A sum of squares for the transverse-field Ising model on an infinite decorated chain of three sites per cell

Each site has a spin ½ with Pauli matrices X, Y, Z, and a string is a product of these. H is the sum of h over all shifts of the site numbers by multiples of 3. Enclose the ground-state energy per cell, e₀, for
  (a) h = −3Z₁Z₂ − 3Z₁Z₄ − 3Z₂Z₃ − X₁ − X₂ − X₃
  (b) h = Z₁Z₂ + Z₁Z₄ + Z₂Z₃ − X₁ − X₂ − X₃

Bounds are rounded outwards (lower ones down, upper ones up). Unless stated otherwise, percentages come from the rounded numbers as printed.

(a) Giving each term its own lowest eigenvalue, e₀ ≥ −12. The aim is to write the energy as a constant plus squares A†A, whose means cannot be negative. H is unchanged by shifts. Average the ground state over them, and write ≃ between operators that then have equal means. In A†A, two strings with real coefficients leave a cross term only if they commute, and a relative factor i reverses that. Take
  A₁ = 8 − 7Z₁Z₄ − X₄ + iY₁Z₂
    A₁†A₁ = 115 − 112Z₁Z₄ − 16X₄ − 14X₁Z₂Z₄ ≃ 115 − 112Z₁Z₄ − 16X₁ − 14X₁Z₂Z₄
  A₂ = 5 + 2iZ₁Y₂ − 2iY₂Z₃ + 2iZ₂Y₃ − 5Z₁Z₃
    A₂†A₂ = 62 − 58Z₁Z₃ − 8X₂X₃ − 20Z₁Z₂X₃
  A₃ = 4 − 4Z₁Z₄ − 4X₁ − 3iY₁Z₂
    A₃†A₃ = 57 − 32Z₁Z₄ − 32X₁ + 24X₁Z₂Z₄ − 24Z₁Z₂
  A₄ = 12 − 5Z₁Z₂ − 6Z₂Z₃ − 2X₂ − 2X₃ + iY₁Z₄
    A₄†A₄ = 214 − 120Z₁Z₂ − 144Z₂Z₃ − 48X₂ − 48X₃ + 60Z₁Z₃ + 20Z₁Z₂X₃ − 10X₁Z₂Z₄ + 8X₂X₃
Let W = A₁†A₁ + A₂†A₂ + A₃†A₃ + A₄†A₄, and compare it with the energy term by term:
operator | coefficient in W | in 48h
Z₁Z₂ | −24 − 120 = −144 | −144
Z₁Z₄ | −112 − 32 = −144 | −144
Z₂Z₃ | −144 | −144
X₁ | −16 − 32 = −48 | −48
X₂ | −48 | −48
X₃ | −48 | −48
X₁Z₂Z₄ | −14 + 24 − 10 = 0 | 0
Z₁Z₃ | −58 + 60 = 2 | 0
X₂X₃ | −8 + 8 = 0 | 0
Z₁Z₂X₃ | −20 + 20 = 0 | 0
1 | 115 + 62 + 57 + 214 = 448 | 0
So 48h ≃ W − 448 − 2Z₁Z₃. As ⟨W⟩ ≥ 0 and no string's mean exceeds 1 in size, e₀ ≥ (−448 − 2)/48 = −75/8 = −9.375.

For an upper bound, start from the uniform mixture with Z₁Z₂ = Z₂Z₃ = Z₁Z₄ = 1, repeated every three sites. With c = cos θ and s = sin θ, U = exp(iθG/2) has U†PU = cP + i·sPG if P anticommutes with G. Apply U, with all its repeats, in turn for
  G = Z₂Y₃, c₁ = 24/25, s₁ = −7/25
  G = Z₁Y₂, c₂ = 40/41, s₂ = −9/41
Only products of the fixed strings have nonzero means in the starting state, so ⟨Z₁Z₂⟩ = c₂ = 40/41, ⟨Z₁Z₄⟩ = 1, ⟨Z₂Z₃⟩ = c₁c₂ = 192/205, ⟨X₁⟩ = 0, ⟨X₂⟩ = −s₂ = 9/41, ⟨X₃⟩ = −s₁ = 7/25. This gives ⟨h⟩ = −3·(40/41) − 3 − 3·(192/205) − 9/41 − 7/25 = −9467/1025 ≤ −9.2360.

Hence −9.375 ≤ e₀ ≤ −9.2360, a gap of 1.5% of the trial energy's depth below the spectrum's mean (at 0). A ring of 12 sites gives −9.307 (uncertified). Of the unrounded lower bound's slack in that ring, in shares rounded to add up, the squares in turn hold 34%, 16%, 30%, 16%, and the leftover terms 4%.

(b) Term by term, e₀ ≥ −6. Average as before. Take
  A₁ = 5 + 2Z₂Z₃ − 4X₃ − Z₁Z₃
    A₁² = 46 + 20Z₂Z₃ − 40X₃ − 10Z₁Z₃ − 4Z₁Z₂
  A₂ = 10 + 5Z₁Z₂ + 3Z₂Z₃ − 6X₂ − 4iY₁Z₄ + 2iZ₁Y₄
    A₂†A₂ = 190 + 100Z₁Z₂ + 60Z₂Z₃ − 120X₂ + 30Z₁Z₃ − 40X₁Z₂Z₄ − 16X₁X₄
  A₃ = 6 + 5Z₁Z₄ − 4X₁ − X₄ + 2iY₁Z₂
    A₃†A₃ = 82 + 60Z₁Z₄ − 48X₁ − 12X₄ + 20X₁Z₂Z₄ + 8X₁X₄ + 16Z₁Z₂ ≃ 82 + 60Z₁Z₄ − 60X₁ + 20X₁Z₂Z₄ + 8X₁X₄ + 16Z₁Z₂
Let W = 3A₁² + A₂†A₂ + 2A₃†A₃:
operator | in W | in 120h
Z₁Z₂ | 3·(−4) + 100 + 2·16 = 120 | 120
Z₁Z₄ | 2·60 = 120 | 120
Z₂Z₃ | 3·20 + 60 = 120 | 120
X₁ | 2·(−60) = −120 | −120
X₂ | −120 | −120
X₃ | 3·(−40) = −120 | −120
Z₁Z₃ | 3·(−10) + 30 = 0 | 0
X₁Z₂Z₄ | −40 + 2·20 = 0 | 0
X₁X₄ | −16 + 2·8 = 0 | 0
1 | 3·46 + 190 + 2·82 = 492 | 0
So 120h ≃ W − 492. As ⟨W⟩ ≥ 0, e₀ ≥ −41/10 = −4.1.

For an upper bound, take these blocks side by side (unnormalized, with Z = 1 on ↑), repeated every six sites:
  2|↑↑⟩ + 4|↑↓⟩ + |↓↑⟩ + |↓↓⟩ on sites 2 and 3, with ⟨X₂⟩ = 6/11, ⟨Z₂⟩ = ⟨X₃⟩ = 9/11, ⟨Z₂Z₃⟩ = −6/11
  |↑↑⟩ + 6|↑↓⟩ + |↓↓⟩ on sites 4 and 7, with ⟨X₄⟩ = ⟨X₇⟩ = 6/19, ⟨Z₄⟩ = 18/19, ⟨Z₇⟩ = −18/19, ⟨Z₄Z₇⟩ = −17/19
  |↑↑⟩ + |↑↓⟩ + 4|↓↑⟩ + 2|↓↓⟩ on sites 5 and 6, with ⟨X₅⟩ = 6/11, ⟨Z₅⟩ = −9/11, ⟨X₆⟩ = 9/11, ⟨Z₅Z₆⟩ = −6/11
A term's mean is the product of its parts' means in the blocks. The terms of h and of its shift by 3 give e₀ ≤ [(−18/19)·(9/11) + (−18/19)·(18/19) − 6/11 − 6/19 − 6/11 − 9/11 + (18/19)·(−9/11) − 17/19 − 6/11 − 6/19 − 6/11 − 9/11]/2 = −2813/722 ≤ −3.8961.

Hence −4.1 ≤ e₀ ≤ −3.8961, a gap of 5.2% of the trial energy's depth below the spectrum's mean (at 0). A ring of 12 sites gives −3.933. The squares hold 6%, 72%, 22%.